Weighted Anderson clusters for a spin-1 Heisenberg strip with four sites, one pentagon and one pendant spin per cell

Each cell n ∈ ℤ has spins aₙ, bₙ, cₙ and dₙ of length 1 (ħ = 1), and

H = Σₙ [aₙ·bₙ + aₙ·dₙ + bₙ·cₙ + bₙ·aₙ₊₁ + dₙ·bₙ₊₁].

Bound the ground-state energy per cell, e, by sharing each coupling among its copies in a finite cluster, equally and then optimally.

Gaps come from the printed, rounded bounds.

If the translates of K add up to H, then e is at least K's lowest level. All bounds are verified and rounded outwards. On the consecutive sites a₁, b₁, c₁, d₁, a₂, b₂ (written a₁…b₂), equal shares give

K = (1/2) (a₁·b₁ + a₂·b₂) + a₁·d₁ + b₁·c₁ + b₁·a₂ + d₁·b₂.

The lowest sectors of K begin at −6.336 for total spin 0 (15 multiplets), −6.4562 for 1 (36), −6.044 for 2 (40) and −4.076 for 3 (29). So e ≥ −6.457.

The lowest multiplet has ⟨a₁·b₁⟩ = −0.43 and ⟨a₂·b₂⟩ = −1.15. To first order, moving part of a positive coupling to a copy with a higher mean raises the level. Optimizing and rounding gives

K = 0.7 a₁·b₁ + 0.3 a₂·b₂ + a₁·d₁ + b₁·c₁ + b₁·a₂ + d₁·b₂.

The lowest sectors of K begin at −5.974 for total spin 0, −6.3482 for 1, −6.314 for 2 and −4.435 for 3. So e ≥ −6.349. This cluster's −6.342 in the table below uses the shares before rounding.

Matrix-product states of bond dimension χ give e ≤ −4.688 (χ = 2), −5.215 (χ = 4), −5.425 (χ = 8), −5.534 (χ = 16), −5.573 (χ = 32) and −5.587 (χ = 48). For 7 of the 10 clusters tried, picked by their results, the table has the lower bound with equal shares, that level's total spin, and the bound with optimized shares. A gap is the distance to −5.587 as a fraction of |e| ≈ 5.587.

cluster | spins | states | equal shares | total spin | gap | optimized | gap | time
a₁…b₂ | 6 | 729 | −6.457 | 1 | 16% | −6.342 | 14% | 0.04 s
a₁…c₂ | 7 | 2187 | −6.308 | 1 | 13% | −6.263 | 12% | 0.07 s
b₁…d₂ | 7 | 2187 | −6.756 | 1 | 21% | −6.693 | 20% | 0.05 s
c₁…a₃ | 7 | 2187 | −6.577 | degenerate | 18% | −6.577 | 18% | 0.02 s
d₁…b₃ | 7 | 2187 | −6.257 | 1 | 12% | −6.139 | 9.9% | 0.07 s
a₁…d₂ | 8 | 6561 | −6.254 | 0 | 12% | −6.226 | 11% | 0.1 s
a₁…a₃ | 9 | 19683 | −6.126 | 1 | 9.6% | −5.982 | 7.1% | 0.7 s

So −5.982 ≤ e ≤ −5.587. The lower bound comes from the row a₁…a₃, whose shares are listed below. The cluster b₁…d₂, which cuts a₁·b₁, a₁·d₁, d₀·b₁ on the left and b₂·a₃, d₂·b₃ on the right, leaves an optimized gap of 1.106, which is 2.0 times the 0.552 of d₁…b₃, which cuts a₁·d₁, b₁·a₂ on the left and a₃·d₃, b₃·c₃, b₃·a₄ on the right. On d₁…b₃ optimizing gains 0.118. With the rest kept equal, reweighting aₙ·bₙ alone recovers 99.9% of the unrounded gain; dₙ·bₙ₊₁ alone, 29% (separate gains need not add up).

On a₁…a₃, the rounded shares below, listed from left to right, prove e ≥ −5.982. At the optimum, some state of the lowest level gives all copies of a term one mean. The means are uncertified.

term | copies' means at equal shares | new shares | common mean at the optimum | trial state
aₙ·bₙ | −1.04, −0.54 | 0.39, 0.61 | −0.745 | −0.619
aₙ·dₙ | −1.36, −1.78 | 0.68, 0.32 | −1.500 | −1.471
bₙ·cₙ | −1.61, −1.22 | 0.16, 0.84 | −1.408 | −1.481
bₙ·aₙ₊₁ | −0.73, −1.22 | 0.49, 0.51 | −1.131 | −0.968
dₙ·bₙ₊₁ | −1.38 | 1 | −1.197 | −1.048

With coupling J on dₙ·bₙ₊₁, the cluster a₁…b₂ has these rounded best shares. The upper bounds use χ ≤ 16.

J | equal-share bound | shares of aₙ·bₙ | e ≥ | e ≤
0.25 | −5.880 | 0.8, 0.2 | −5.567 | −5.143
0.5 | −5.916 | 0.75, 0.25 | −5.739 | −5.166
1.5 | −7.170 | 0.64, 0.36 | −7.080 | −6.134
2 | −7.944 | 0.57, 0.43 | −7.895 | −6.818